Ground-state bootstrap of three coupled Kerr oscillators

Bosonic modes a, b and c have, with no cut-off on the number of quanta,
  H = a†²a² − a†a + b†²b² − b†b + c†²c² − c†c + 0.25(a†b† + ab) + 0.25(b†c† + bc).
Bound its lowest eigenvalue E₀ on both sides.

Bounds, including derived ones, are rounded outwards (lower ones down, upper ones up). Widths, growth factors and percentages come from the printed numbers, and keep two significant digits.

H conserves a†a − b†b + c†c. Means are taken in a ground state, averaged over all phase rotations that fix H, (a, c) → (c, a) and complex conjugation, so they are real. The equations of motion are
  [a, H] = 2a†a² − a + 0.25b†
  [b, H] = 2b†b² + 0.25a† − b + 0.25c†
  [c, H] = 2c†c² + 0.25b† − c
Stationarity, ⟨[O, H]⟩ = 0, gives
  O = ab: 2⟨a†a²b⟩ + 2⟨b†ab²⟩ + 0.25⟨a†a⟩ − 2⟨ab⟩ + 0.25⟨c†a⟩ + 0.25⟨b†b⟩ + 0.25 = 0
  O = bc: 2⟨b†b²c⟩ + 2⟨c†bc²⟩ + 0.25⟨c†a⟩ + 0.25⟨b†b⟩ − 2⟨bc⟩ + 0.25⟨c†c⟩ + 0.25 = 0
No operator lowers the ground energy, so ⟨O†[H, O]⟩ ≥ 0:
  O = a: −2⟨a†²a²⟩ + ⟨a†a⟩ − 0.25⟨ab⟩ ≥ 0
  O = a†: 2⟨a†²a²⟩ + 3⟨a†a⟩ + 0.25⟨ab⟩ − 1 ≥ 0
  O = b: −2⟨b†²b²⟩ − 0.25⟨ab⟩ + ⟨b†b⟩ − 0.25⟨bc⟩ ≥ 0
  O = b†: 2⟨b†²b²⟩ + 0.25⟨ab⟩ + 3⟨b†b⟩ + 0.25⟨bc⟩ − 1 ≥ 0
  O = a†a: −0.25⟨ab⟩ ≥ 0
  O = a†b: 2⟨a†²b†a²b⟩ − 2⟨a†b†²ab²⟩ − 0.25⟨a†a²b⟩ + 4⟨a†b†ab⟩ − 0.25⟨a†abc⟩ + 0.25⟨b†ab²⟩ − 2⟨b†²b²⟩ − 0.5⟨ab⟩ − 0.25⟨bc⟩ ≥ 0

With squares only, the optimum has ⟨(a†a − 1)(a†a − 2)⟩ = −0.0092, which no whole number of quanta allows. Imposing the sign of such products, near the mean numbers that diagonalization gives for the Kerr modes and their total, closes 1.2% of its distance from the best upper bound found below.

By themselves, squares O†O with O above degree 2 add nothing, since their leading terms can't cancel. They count in the rows that impose both ⟨O†O⟩ ≥ 0 and ⟨O†[H, O]⟩ ≥ 0, which do not use the products. The table has the least and greatest ⟨H⟩ that the constraints allow, for all O up to a degree, from exactly checked semidefinite duals. The width between them is relative to 1.96, the best upper bound's gain over the best coherent state, whose energy is about −1.342.

constraints | free moments | lower | upper | width | seconds
squares only | 17 | −3.33419 | none | — | 0.1
squares and such products | 17 | −3.33384 | none | — | 0.2
both, degree 2 | 32 | −3.330 | −0.70 | 1.3 | 0.2
both, degree 3 | 76 | −3.316 | −2.52 | 0.41 | 1
both, degree 4 | 147 | −3.30497076 | −3.304874 | 4.9×10⁻⁵ | 12

A trial state with 18 oscillator states a mode gives E₀ ≤ −3.30497075. With constraints left out at degree 4, and a looser tolerance that alone can cost up to 2×10⁻⁸, each bound's distance from the opposite end of the best interval, [−3.30497076, −3.30497075], grows by the factor in brackets:

restriction | lower | upper
O above degree 2 only annihilates | −3.323 (×1.8×10⁶) | −0.86 (×25000)
O above degree 2 has at most one creation operator | −3.3096 (×4.6×10⁵) | −2.34 (×10000)
no O above degree 2 mixes modes | −3.3120 (×7.0×10⁵) | −2.11 (×12000)
⟨O†[H, O]⟩ ≥ 0 only to degree 3, stationarity kept | −3.30497078 (×3.0) | −3.293 (×120)
⟨O†O⟩ only to degree 3 | −3.3089 (×3.9×10⁵) | −2.89 (×4300)

With ⟨H⟩ at most the trial state's energy, the constraints bound other means, beside uncertified values.

mean of | certified at degree 4 | an optimum with squares only
a†a | [1.04355, 1.04356] | 1.09
b†b | [1.08711, 1.08712] | 1.16
a†²a² | [0.11774, 0.11776] | 0.17
a†b† + ab | [−1.18830, −1.18829] | −1.28
a†b†ab | [1.20106, 1.20107] | 1.32

The best coherent state, rounded to a = −0.8, b = 0.9 and c = −0.8, gives E₀ ≤ −1.334. On the Fock states |0, 0, 1⟩, |1, 0, 0⟩, |1, 1, 1⟩, |1, 2, 2⟩, |2, 2, 1⟩,
  H = [−1, 0, 0.25, 0, 0; 0, −1, 0.25, 0, 0; 0.25, 0.25, −3, 0.5, 0.5; 0, 0, 0.5, −1, 0; 0, 0, 0.5, 0, −1],
and the vector (−0.11, −0.11, 1, −0.22, −0.22) gives E₀ ≤ −3.274. The ratio ⟨a†²a²⟩/⟨a†a⟩² is in [0.1081, 0.1082], so the number distribution is narrower than Poisson's. The covariance of a†a and b†b is positive, in [0.06658, 0.06662].